How small can Bi⁸⁺ be?

The bismuth ion Bi⁸⁺ has 75 electrons and a fixed nucleus, with H = Σᵢ(−½∇ᵢ² − 83/rᵢ) + W (continuum, nonrelativistic, atomic units), where W sums 1/rᵢⱼ over 2775 pairs. What do bounds on energies prove about ⟨Σrᵢ⟩, ⟨Σrᵢ²⟩ and ⟨Σ1/rᵢ²⟩ in an exact ground state, of energy E?

Bounds are rounded outwards (lower ones down, upper ones up), as are the two percentages that pin ⟨Σ1/rᵢ²⟩. The gap and percentages come from the printed numbers.

The Hartree–Fock determinant [Xe] 4f¹⁴ 5d⁷ ⁴F gives E ≤ −20078. So for an observable A and any number t, a lower bound L on H + tA gives, in the ground state, t⟨A⟩ ≥ L − E ≥ L + 20078. Smearing the 75 electrons to Gaussians of width s lowers their repulsion, and their difference from a screening charge (charges q shaped like exp(−r²/a²)) has a positive Coulomb energy. Dropping that square gives Onsager's inequality W ≥ Σᵢu(rᵢ) − D, with u(r) = maxₛ[Σq erf(r/√(a² + s²))/r − 1/(√(2π)s)] and D = ΣΣqq′/√(π(a² + a′²)). That leaves independent electrons, whose lowest levels we add up. At t = 0, (q, a) = (3.6, 0.025), (14.3, 0.092), (32.7, 0.28), (24.2, 0.74) gives D ≤ 7589.89 (the unrounded sum of self-energies near 207, 887, 1524, 316 and cross terms near 609, 473, 133, 1790, 524, 1129). At a few radii, with one term for each Gaussian and the smeared electron's self-energy last, adding the terms as rounded:

r | best s | u(r) | screened charge 83 − ru
0.01 | 0.013 | 138 + 173 + 132 + 37 − 31 = 449 | 78.5
0.03 | 0.018 | 100 + 166 + 131 + 37 − 22 = 412 | 70.6
0.1 | 0.037 | 35.9 + 121.0 + 125.4 + 36.6 − 10.8 = 308.1 | 52.2
0.3 | 0.087 | 12.0 + 47.6 + 92.9 + 34.8 − 4.6 = 182.7 | 28.2
1 | 0.31 | 3.60 + 14.30 + 32.68 + 22.31 − 1.29 = 71.60 | 11.4
3 | 1.2 | 1.20 + 4.76 + 10.89 + 8.05 − 0.33 = 24.57 | 9.3

Lower bounds on the filled levels of −½∇² − 83/r + u are 1s² −3010.34, 2s² −517.39, 2p⁶ −500.48, 3s² −129.17, 3p⁶ −120.69, 3d¹⁰ −104.42, 4s² −33.51, 4p⁶ −29.67, 4d¹⁰ −22.45, 4f¹⁴ −12.53, 5s² −9.66, 5p⁶ −8.26, 5d⁷ −5.85, so E ≥ −12839.81 − 7589.89 ≥ −20430. That gap, 352 or 1.8% of the upper bound's size, gets divided by t, so t can't be small, while a large t distorts the atom.

The virial theorem puts the kinetic energy at T ≤ 20430. Hardy's inequality gives ⟨Σ1/rᵢ²⟩ ≤ 8T ≤ 163440. Filling oscillator shells, 2 × 1.5 + 6 × 2.5 + 12 × 3.5 + 20 × 4.5 + 30 × 5.5 + 5 × 6.5 = 347.5, gives ⟨Σrᵢ²⟩ ≥ 347.5²/2T ≥ 2.9. Filling hydrogenic ones gives ⟨Σ1/rᵢ⟩ ≤ 2√((2/2 + 8/8 + 18/18 + 32/32 + 15/50)T) ≤ 593, so ⟨Σrᵢ⟩ ≥ 75²/593 ≥ 9.4. Adding tA to the one-electron potential, and refitting the screening, gives, around the best t:

A | t | L | ⟨A⟩
Σ1/rᵢ² | −0.02 | −21229 | ≤ 57550
Σ1/rᵢ² | −0.05 | −22789 | ≤ 54220
Σ1/rᵢ² | −0.1 | −27908 | ≤ 78300
Σ1/rᵢ² | 0.03 | −19455 | ≥ 20766
Σ1/rᵢ² | 0.07 | −18429 | ≥ 23557
Σ1/rᵢ² | 0.15 | −16917 | ≥ 21073
Σrᵢ | 70 | −18572 | ≥ 21.5
Σrᵢ | 150 | −16751 | ≥ 22.1
Σrᵢ | 300 | −13774 | ≥ 21.0
Σrᵢ² | 70 | −19466 | ≥ 8.7
Σrᵢ² | 150 | −18676 | ≥ 9.3
Σrᵢ² | 300 | −17566 | ≥ 8.3

With the term 150r², (q, a) = (1.7, 0.018), (6.4, 0.05), (14.8, 0.13), (51.5, 0.33) gives D ≤ 9322.16 and, per electron, the lower bounds 1s² −2968.66, 2s² −479.46, 2p⁶ −461.91, 3s² −92.41, 3p⁶ −83.95, 3d¹⁰ −67.92, 4s² 10.45, 4p⁶ 14.21, 4d¹⁰ 21.02, 4f¹⁴ 29.42, 5s² 60.77, 5p⁶ 62.57, 5g⁷ 65.33, so H + tA ≥ −9352.91 − 9322.16 ≥ −18676. Hence ⟨Σrᵢ²⟩ ≥ (−18676 + 20078)/150 ≥ 9.3. Compared with t = 0, this filling has 7 more in 5g, with 7 fewer in 5d.

With the term 150r, (q, a) = (2.4, 0.02), (9.8, 0.067), (23.8, 0.18), (38.8, 0.38) gives D ≤ 9494.58 and, per electron, the lower bounds 1s² −2956.96, 2s² −461.36, 2p⁶ −445.09, 3s² −67.05, 3p⁶ −59.20, 3d¹⁰ −44.35, 4s² 42.98, 4p⁶ 46.52, 4d¹⁰ 52.89, 4f¹⁴ 60.50, 5s² 93.45, 5p⁶ 95.16, 5d⁷ 97.92, so H + tA ≥ −7255.70 − 9494.58 ≥ −16751. Hence ⟨Σrᵢ⟩ ≥ (−16751 + 20078)/150 ≥ 22.1.

The term −0.05/r² lowers the effective l of s states to √(¼ − 0.1) − ½ = −0.11. Then (q, a) = (3.3, 0.021), (14, 0.085), (32.3, 0.27), (25, 0.71) gives D ≤ 7744.52 and, per electron, the lower bounds 1s² −3916.98, 2s² −606.72, 2p⁶ −520.47, 3s² −148.53, 3p⁶ −124.60, 3d¹⁰ −105.55, 4s² −38.34, 4p⁶ −30.51, 4d¹⁰ −22.58, 4f¹⁴ −12.44, 5s² −10.85, 5p⁶ −8.49, 5d⁷ −5.93, so H + tA ≥ −15044.23 − 7744.52 ≥ −22789. Hence ⟨Σ1/rᵢ²⟩ ≤ (−22789 + 20078)/(−0.05) ≤ 54220.

For comparison, per electron in the determinant's (not canonical) orbitals:

subshell | ⟨1/r²⟩ | ⟨r⟩ | ⟨r²⟩
1s | 13626 | 0.0182 | 0.000444
2s | 1532 | 0.0766 | 0.00687
2p | 512 | 0.0647 | 0.00506
3s | 352 | 0.192 | 0.0421
3p | 118 | 0.183 | 0.0386
3d | 68.7 | 0.159 | 0.0296
4s | 90.9 | 0.418 | 0.197
4p | 30.1 | 0.421 | 0.201
4d | 16.6 | 0.424 | 0.207
4f | 9.57 | 0.429 | 0.217
5s | 20.1 | 0.912 | 0.926
5p | 6.46 | 0.964 | 1.04
5d | 3.05 | 1.11 | 1.38
sum over all 75 | 36250 | 32.6 | 25.1

So ⟨Σ1/rᵢ²⟩, of which 1s supplies 75%, is pinned between 64% and 150% of the determinant's value. The bound on ⟨Σrᵢ⟩ reaches 68% (from T alone, 29%), and that on ⟨Σrᵢ²⟩, of which 5d supplies 38%, reaches 37% (from T alone, 12%). Neither gets an upper bound, since for t < 0 the energy is unbounded below.